Anticommutation bounds for the Γ model on an 8-site fragment of the square lattice

With Pauli matrices X, Y, Z on 8 sites, H is the sum of
YᵢZⱼ + ZᵢYⱼ on i–j = 1–5, 6–7
XᵢZⱼ + ZᵢXⱼ on i–j = 1–2, 3–4, 5–6, 7–8
XᵢYⱼ + YᵢXⱼ on i–j = 2–6, 4–5
Bound its lowest eigenvalue E₀.

Bounds, including those on the stars' eigenvalues, are rounded outwards (lower ones down, upper ones up). Percentages come from the printed bounds.

The 16 terms alone give E₀ ≥ −16×1 = −16. If strings P anticommute in pairs, (Σ cP)² = Σ c². Split H into such groups, and add up their minima:
  Y₁Z₅ + Z₁X₂ ≥ −√2
  Z₁Y₅ + X₁Z₂ ≥ −√2
  Y₆Z₇ + X₅Z₆ + Y₂X₆ ≥ −√3
  Z₆Y₇ + Z₅X₆ + X₂Y₆ ≥ −√3
  X₃Z₄ + X₄Y₅ ≥ −√2
  Z₃X₄ + Y₄X₅ ≥ −√2
  X₇Z₈ ≥ −1
  Z₇X₈ ≥ −1
So E₀ ≥ −4×√2 − 2×√3 − 2×1 ≥ −11.121.

Halving some terms between two groups does better:
  0.5Y₁Z₅ + 0.5Z₁X₂ ≥ −√0.5
  0.5Y₁Z₅ + 0.5X₅Z₆ + 0.5X₄Y₅ ≥ −√0.75
  0.5Z₁Y₅ + 0.5X₁Z₂ ≥ −√0.5
  0.5Z₁Y₅ + 0.5Z₅X₆ + 0.5Y₄X₅ ≥ −√0.75
  0.5Y₆Z₇ + 0.5X₅Z₆ + 0.5Y₂X₆ ≥ −√0.75
  0.5Y₆Z₇ + X₇Z₈ ≥ −√1.25
  0.5Z₆Y₇ + 0.5Z₅X₆ + 0.5X₂Y₆ ≥ −√0.75
  0.5Z₆Y₇ + Z₇X₈ ≥ −√1.25
  0.5X₁Z₂ + 0.5X₂Y₆ ≥ −√0.5
  0.5Z₁X₂ + 0.5Y₂X₆ ≥ −√0.5
  X₃Z₄ + 0.5X₄Y₅ ≥ −√1.25
  Z₃X₄ + 0.5Y₄X₅ ≥ −√1.25
So E₀ ≥ −4×√0.5 − 4×√0.75 − 4×√1.25 ≥ −10.765.

Or split H into stars, each with half of each of one site's bonds. Their lowest eigenvalues are at least −1.367 for {1,2,4,7}, −1 for {3,8} and −1.708 for {5,6}, so E₀ ≥ −10.884.

From above, take a stabilizer state with Y₁Z₅ = Z₁Y₅ = X₃Z₄ = Z₃X₄ = X₇Z₈ = Z₇X₈ = X₂Y₆ = Y₂X₆ = −1. The other 8 terms average 0, as each anticommutes with one of these (Y₆Z₇ with X₇Z₈, Z₆Y₇ with X₇Z₈, X₁Z₂ with Y₁Z₅, Z₁X₂ with Y₁Z₅, X₅Z₆ with Y₁Z₅, Z₅X₆ with Z₁Y₅, X₄Y₅ with Y₁Z₅, Y₄X₅ with Y₁Z₅). So E₀ ≤ −8×1 = −8.

Diagonalization certifies −9.42894 ≤ E₀ ≤ −9.42893. Relative to that upper bound, the groups are 14% off, the stars 15% and the stabilizer state 15%. A moment bound minimizes ⟨H⟩ requiring only ⟨O†O⟩ ≥ 0, for O in the span of 1 and:
  the 24 single Paulis (84 moments after symmetry): no gain over −16
  the 16 terms, knowing only which anticommute (Lovász): E₀ ≥ −10.729, 14% off
  the terms, with their true products (106 moments): E₀ ≥ −10.729, 14% off
  + all strings on a site or bond (441 moments, 0.1 s): E₀ ≥ −9.598, 1.8% off
  + products of touching terms (681 moments, 0.3 s): E₀ ≥ −9.440, 0.12% off
  + products of any two terms (1335 moments, 2 s): E₀ ≥ −9.42894, <0.001% off

Uncertified means of each type of term:
term | Lovász | last relaxation | a ground state
YZ | −0.574 | −0.599 | −0.599
ZY | −0.574 | −0.589 | −0.589
XZ | −0.767 | −0.584 | −0.584
ZX | −0.767 | −0.587 | −0.587
XY | −0.574 | −0.671 | −0.671
YX | −0.574 | −0.516 | −0.516